Relaxation rate of a birth–death process with self-repressed production

A count n = 0, 1, 2, … rises by one at rate b(n) = 20/(n + 3) (self-repressed production) and falls by one at rate d(n) = 0.5n + 6n²/(n² + 25) (decay + sigmoidal predation). Bound the generator's gap Δ, with no cut-off on n.

Bounds are rounded outwards (lower ones down, upper ones up), and the constant B in Hardy's inequality is rounded up. Percentages come from the printed bounds.

For any observable f, the differences f(n+1) − f(n) decay under a tridiagonal matrix whose row n is −d(n), a(n) = b(n) + d(n+1), −b(n+1). Constants drop out, so its lowest level is Δ. A positive trial vector with successive ratios v(n) gives Chen's Barta-type bound Δ ≥ inf κ(n), κ = a(n) − d(n)/v(n−1) − b(n+1)v(n).
With v = 1, κ = (n⁶ + 9n⁵ + 117n⁴ + 1111n³ + 8152n² + 16450n + 37400)/[2(n + 4)(n + 3)(n² + 2n + 26)(n² + 25)], and runs 187/78, 2.10, 1.93, 1.73, 1.52, 1.32, …. Its infimum is the limit n → ∞, so Δ ≥ 1/2.
With v = 9/8, κ = (n⁷ + 30n⁶ + 221n⁵ + 1883n⁴ + 11518n³ + 73127n² + 119850n + 248850)/[18(n + 4)(n + 3)(n² + 2n + 26)(n² + 25)], and runs 1.772, 1.678, 1.714, 1.715, 1.686, 1.652, 1.631, 1.627, 1.637, 1.660, …. Its least value is at n = 7, so Δ ≥ 1.62.

From π(n+1)/π(n) = b(n)/d(n+1), the equilibrium π runs 0.0089, 0.081, 0.22, 0.29, 0.22, 0.12, 0.044, 0.013, 0.0031, …, with median 3. Hardy's inequality gives Δ ≥ 1/(4B), where B is the largest product of a tail's probability and the resistance Σ1/(πb) between it and the median. From the unrounded π, the largest on each side are 0.313 × 1.12 for n ≤ 2 and 0.176 × 2.62 for n ≥ 5. So Δ ≥ 1/(4 × 0.462) ≥ 0.541.

To force κ ≥ x, take p(n) = b(n+1)v(n) from the pivots p(n) = a(n) − x − b(n)d(n)/p(n−1). Long values of b, d and a are shown to five digits, but used unrounded:
n | b | d | a | p at x = 1.68, rounded down | at 1.7, up
0 | 20/3 | 0 | 577/78 | 5.71 | 5.7
1 | 5 | 19/26 | 198/29 | 4.5 | 4.49
2 | 4 | 53/29 | 241/34 | 3.78 | 3.77
3 | 10/3 | 105/34 | 944/123 | 3.27 | 3.25
4 | 20/7 | 178/41 | 117/14 | 2.88 | 2.85
5 | 2.5 | 5.5 | 1103/122 | 2.58 | 2.52
6 | 20/9 | 399/61 | 6457/666 | 2.38 | 2.23
7 | 2 | 553/74 | 918/89 | 2.35 | 1.92
8 | 20/11 | 740/89 | 10.903 | – | 1.33
9 | 5/3 | 963/106 | 172/15 | – | −1.61
As p(7) ≥ (5/4)b(8), continue with v = 5/4. Then κ(8 + j) − 1.68 ≥ (5j⁷ + 326j⁶ + 9072j⁵ + 140002j⁴ + 1293165j³ + 7197144j² + 22532978j + 30389308)/[50(j + 12)(j + 11)(j² + 18j + 106)(j² + 16j + 89)] ≥ 0, so Δ ≥ 1.68. The pivot −1.61 shows that a finite block has a level at or below 1.7, so Δ ≤ 1.7.

The same two tests, with x optimized:
pivots kept | tail v | Δ ≥ | Δ ≤ | width over the best upper bound | seconds
2 | 9/8 | 1.626 | 5.18 | 210% | 0.3
4 | 8/7 | 1.6855 | 2.77 | 64% | 0.3
6 | 8/7 | 1.6861 | 1.93 | 14% | 0.3
7 | 8/7 | 1.68974 | 1.781 | 5.4% | 0.3
9 | 8/7 | 1.69012 | 1.6984 | 0.49% | 0.3
11 | 9/8 | 1.69025 | 1.69062 | 0.022% | 0.3
13 | 10/9 | 1.69026 | 1.69027 | <0.001% | 0.3

So 1.69026 ≤ Δ ≤ 1.69027, a width of under 0.001% of the upper bound. Hardy reaches 32% of that bound, and v = 9/8 reaches 96%. The test function n has ⟨b⟩/Var n ≈ 3.374/1.965, about 1.02 times that bound (uncertified).